Densest packings on the pyrochlore lattice that avoid given separations

The infinite pyrochlore lattice has sites (0,0,0), (1,1,0), (1,0,1), (0,1,1), repeated with periods (2,2,0), (2,0,2) and (0,2,2), with metric R² = x² + y² + z². Each site has an occupation n = 0 or 1. Pairs fall into symmetry classes, and no two particles may form a pair of an excluded class.

class | R² | example | pairs per site
1 | 2 | (0,0,0) to (1,1,0) | 3
2 | 6 | (0,0,0) to (2,−1,1) | 6
3 | 8 | (0,0,0) to (−2,2,0), no site at its midpoint | 3
3′ | 8 | (0,0,0) to (2,2,0), a site at its midpoint | 3
5 | 14 | (0,0,0) to (3,2,1) | 12
7 | 18 | (0,0,0) to (4,1,1) | 6

Bound the greatest density θ of this hard-core gas, over all configurations, when the excluded classes are {1, 3, 3′}, {1, 2, 3, 3′, 5} or {1, 2, 3, 3′, 5, 7}.

An inequality that holds in every state of a small cluster can be averaged over all the cluster's symmetry images. That makes it a linear constraint on θ = ⟨n⟩ in any configuration, periodic or not. Below, a, b, c, … are the values on a cluster's sites, in order, and brackets give the classes of their pairs.

Excluding {1, 3, 3′}.
On the pair a (0,0,0), b (1,1,0) [excluded], ⟨(1−a)(1−b)⟩ = 1 − 2θ ≥ 0. Hence θ ≤ 1/2.
On the equilateral triangle a (0,0,0), b (1,1,0), c (1,0,1) [all pairs excluded], only one particle fits, so 1 − 3θ ≥ 0. Hence θ ≤ 1/3.
On the regular tetrahedron a (0,0,0), b (1,1,0), c (1,0,1), d (0,1,1) [all pairs excluded], only one particle fits, so 1 − 4θ ≥ 0. Hence θ ≤ 1/4.
With particles only at (0,0,0), (3,2,1), (1,3,2), (2,1,3), with periods (4,0,0), (0,4,0), (0,0,4) (16-site cell, space group P4₃32), θ = 1/4 is attained.

Excluding {1, 2, 3, 3′, 5}.
On a (2,1,−1), b (1,2,−1), c (0,0,0), d (1,1,0), e (2,2,0), f (2,−1,1), g (1,0,1), k (0,1,1), l (3,2,1), m (2,0,2), o (0,2,2), add these lines, whose means follow the arrows:
  l − (a + b + c + d + e + f + g + k + m + o) → −9θ
  am + bo + ef − (fl + kl + lo) → 0, in a further class 4, with R² = 10
Over 18 allowed states the least sum is −1, so 1 − 9θ ≥ 0. Hence θ ≤ 1/9.
With particles only at (0,0,0), (3,3,0), (3,0,3), (0,3,3), with periods (4,0,0), (2,6,0), (2,0,6) (36-site cell, space group I4₁/amd), θ = 1/9 is attained.

Excluding {1, 2, 3, 3′, 5, 7}. The bound θ ≤ 1/9 still holds.
With the same packing, θ = 1/9 is attained.

excluded classes | sites in the largest cluster that the bound uses | upper bound | packing's density | gap relative to that density
{1, 3, 3′} | 4 | 1/4 | 1/4 | 0
{1, 2, 3, 3′, 5} | 11 | 1/9 | 1/9 | 0
{1, 2, 3, 3′, 5, 7} | 11 | 1/9 | 1/9 | 0